Is there a complete gap above band 4 of a rectangular lattice with plane group p2gg?

An atom in the infinite continuum has H = −∇² + V with

V = 2.5 sin x sin 2y − 1.5 sin 2x sin y.

The coordinates are the phases bᵢ·r of the cell's reciprocal basis, so ∇² = ∂x² + 0.75∂y², with energies in units of ħ²b₁²/2m. Reciprocal vectors G = (h, j) have integer entries, and |G|² = h² + 0.75j². Bound Δ = min E₅(k) − max E₄(k), over the whole Brillouin zone of the primitive cell.

Bounds are rounded outwards (lower ones down, upper ones up), and squared distances are rounded up. Percentages and bounds on Δ come from the printed numbers, unless marked “before rounding” or “by slope”.

Term by term V ≥ −(2.5×1 + 1.5×1) = −4, and subdividing the cell proves V ≥ v = −3.13. Treated as separate oscillators (uncertified), the wells give Δ ≈ 3.2.

well at (in units of π) | per primitive cell | V | curvatures κ | quanta √(2κ) | lowest level
(0.34, 0.72) | 4 | −3.13 | 5.26, 8.00 | 3.24, 4.00 | 0.49

Symmetry and time reversal leave 1/4 of the zone, a quadrilateral with corners Γ = (0, 0), Y = (0, 1/2), X = (1/2, 0) and S = (1/2, 1/2), where |k|² ≤ 7/16. Plane waves up to a cutoff give upper bounds. On the rest H(k) ≥ d(G) = (|G| − |k|max)² − 3.13. If every d exceeds 1.4, subtracting Σ V|G⟩⟨G|V/(d − 1.4) over them (Schur) gives a lower matrix, whose levels below 1.4 are lower bounds at every k. Where a coarse search puts the edges, the two matrices give:

G² up to | waves | least d | E₄ at (0, 3/10) | E₅ at Γ
3 | 11 | (√4 − 0.661)² − 3.13 ≈ −1.3 | ≤ 0.337, no lower bound | ≤ 0.943, no lower bound
6.75 | 23 | (√7 − 0.661)² − 3.13 ≈ 0.8 | ≤ 0.209, no lower bound | ≤ 0.940, no lower bound
13 | 51 | (√15.75 − 0.661)² − 3.13 ≈ 7.8 | [0.0578, 0.0612] | [0.8395, 0.8413]
27 | 95 | (√27.75 − 0.661)² − 3.13 ≈ 18.1 | [0.05945, 0.05970] | [0.840377, 0.840404]
49 | 179 | (√49.75 − 0.661)² − 3.13 ≈ 37.7 | [0.059539, 0.059540] | [0.840387, 0.840388]

With 179 waves, the symmetry points and corners show that Δ ≤ 0.841 − 0.058 = 0.783:

k | levels for V = 0 | lower bands, roughly | E₄ | E₅
Γ | 0, 3/4 (×2), 1 (×2) | −0.51, −0.11, −0.09 | [0.058, 0.059] | [0.840, 0.841]
Y | 3/16 (×2), 19/16 (×4) | −0.38, −0.38, 0.05 | [0.052, 0.053] | [1.072, 1.073]
X | 1/4 (×2), 1 (×4) | −0.32, −0.32, −0.06 | [−0.056, −0.055] | [1.144, 1.145]
S | 7/16 (×4), 31/16 (×4) | −0.26, −0.26, −0.15 | [−0.149, −0.148] | [1.309, 1.310]

In between, use that H(k) − |k|² is affine in k. Cut the domain into six cells and freeze the four lowest states of each centre. Their top Ritz value is at least E₄ and convex in k, so the corners prove E₄ ≤ 0.141:

corners | top Ritz value there
Γ, Y, (1/4, 1/4) | 0.126, 0.141, 0.052
Γ, (1/4, 0), (1/4, 1/4) | 0.138, 0.000, 0.055
(1/4, 0), X, (1/4, 1/4) | −0.001, 0.002, 0.025
(1/4, 1/4), Y, (1/4, 1/2) | 0.026, 0.136, −0.005
(1/4, 1/4), (1/4, 1/2), S | 0.048, −0.014, −0.112
(1/4, 1/4), X, S | 0.028, 0.054, −0.075

For E₅, cut the domain afresh, and in each cell add to the lower matrix a large multiple of the projector on the centre's four lowest states. That has rank four, so the least eigenvalue μ is still at most E₅. For any point c, μ − |k − c|² is concave in k, so its least value at the corners bounds the whole cell. With rounded entries this gives E₅ ≥ 0.799:

corners | μ there | c | squared distance to c | least difference
Γ, Y, (1/4, 1/4) | 0.799, 1.041, 1.001 | Γ | 0, 0.188, 0.110 | 0.799
Γ, (1/4, 0), (1/8, 1/8) | 0.802, 0.958, 0.898 | Γ | 0, 0.063, 0.028 | 0.802
(1/8, 1/8), (1/4, 0), (1/4, 1/4) | 0.891, 0.968, 1.036 | (1/8, 1/8) | 0, 0.028, 0.028 | 0.891
(1/4, 0), X, (1/4, 1/4) | 0.971, 1.104, 1.023 | (1/4, 0) | 0, 0.063, 0.047 | 0.971
(1/4, 1/4), Y, S | 1.036, 0.957, 1.253 | (0.03, 0.47) | 0.085, 0.002, 0.222 | 0.951
(1/4, 1/4), X, S | 1.030, 1.060, 1.264 | (0.34, 0.16) | 0.015, 0.045, 0.113 | 1.015

Conversely, E₄ ≥ 0.05961 at about (0, 0.269), found by the bisection below, and E₅ ≤ 0.840388 at Γ, so Δ ≤ 0.780778. The slack is the distance to that, as a share of its size. Now bisect the worst cell repeatedly, each half keeping its parent's bound if that is better. Here the corner values and distances aren't rounded. For comparison, the last column uses only that √(E + 3.13) has slope at most 1 in k, with at least as many cells.

cells | max E₄ ≤ | min E₅ ≥ | Δ ≥ | slack | time | Δ ≥, by slope
2 + 2 | 0.266 | 0.695 | 0.429 | 45% | 47 ms | −1.771
6 + 6 | 0.141 | 0.799 | 0.658 | 16% | 0.2 s | −0.802
24 + 24 | 0.071 | 0.840 | 0.769 | 1.5% | 0.8 s | 0.100
100 + 24 | 0.05991 | 0.84025 | 0.78034 | 0.056% | 1.5 s | 0.522
400 + 24 | 0.05962 | 0.84025 | 0.78063 | 0.019% | 4.3 s | 0.691

So 0.78063 ≤ Δ ≤ 0.780778, and the gap is complete. Before rounding, the cutoff's uncertainty in the two levels behind the upper bound makes up under 1% of this interval. Discarding the cells whose bounds rule them out puts the maximum within 0.008 of (0, 0.269) and the minimum within 0.021 of Γ, up to symmetry, so the gap is indirect. The oscillator estimate is about 4.1 times the gap.

The same proof at other depths gives:

V scaled by | max E₄ | min E₅ | Δ
0.25 | [1.026, 1.029] | [0.972, 0.973] | [−0.057, −0.053]
0.5 | [0.752, 0.753] | [0.929, 0.930] | [0.176, 0.178]
0.75 | [0.424, 0.425] | [0.887, 0.888] | [0.462, 0.464]
1 | [0.05961, 0.05962] | [0.84025, 0.840388] | [0.78063, 0.780778]

The gap opens between 0.25 and 0.5 times this depth.